Temple and Schur bounds for Ni₃ as a triangle

All 3 sites are Ni²⁺ (s = 1). H = Σ J Sᵢ·Sⱼ over 3 bonds (model values, cm⁻¹):
J = 24 on 2–3
J = 22 on 1–3
J = 20 on 1–2
Bound E(S), the lowest energy of total spin S, and find the ground state's spin.

Bounds are rounded outwards (lower ones down, upper ones up), and the squared elements w and the terms of Schur's sum are rounded up. Errors and differences come from the printed numbers.

With S(…) summing spins, H is H₀ = 20 S₁·S₂ + 22 S(1,2)·S₃ plus V = 2 S₂·S₃. If S(1,2) has spin a, H₀ has Kambe's levels ε = −a(a+1) + 11 S(S+1) − 62. Also 2 S₂·S₃ ≥ −2×1×(1 + 1) = −4.

By Weyl, a sector's nth level is at least its nth ε − 4; ρ is this bound for n = 2. Its first Kambe state has ⟨H⟩ = η ≥ E, where each bond of V adds J × projection factors × the dot product of the groups it joins. V's squared elements w to other states follow from 6j symbols, and only nonzero ones are listed. Temple gives E ≥ η − Σw/(ρ − η) if η < ρ. The Schur complement gives E ≥ L if L < ρ and Σ w/(ε − 4 − L) ≤ η − L.

S = 1, 3 multiplets: a = 2 at ε = −46, 1 at −42, 0 at −40.
  η = −46 + 2×(1/2)×(−3) = −49, and ρ = −46.
  To a = 1 at −42: w = 2²×5/12 < 1.667
  Temple: E ≥ −49 − 1.667/3 ≥ −49.556.
  Schur: L = −49.48 works, as 1.667/3.48 ≤ 0.4791 ≤ 0.48.

S = 0, 1 multiplet: a = 1 at ε = −64.
  η = −64 + 2×(1/2)×(−2) = −66, which is E.

Diagonalization certifies −49.2916 ≤ E(1) ≤ −49.2915. Errors from that upper end, relative to η − E ≈ −49 + 49.2915 = 0.2915, with Schur and Ritz keeping the lowest Kambe states exactly:
  Weyl: ≥ −50 (243%)
  Temple: ≥ −49.556 (91%)
  1 state: ≥ −49.48 (65%), ≤ −49 (100%)
  2 states: ≥ −49.314 (7.7%), ≤ −49.265 (9.1%)
Second-order perturbation theory, −49 − 1.667/4 ≈ −49.417, is too low by 43% of η − E.

For other spins Weyl gives E(2) ≥ −6 from a = 2, E(3) ≥ 60 from a = 2. So S = 0 is lowest, by between −49.2916 + 66 = 16.7084 and −49.2915 + 66 = 16.7085 cm⁻¹.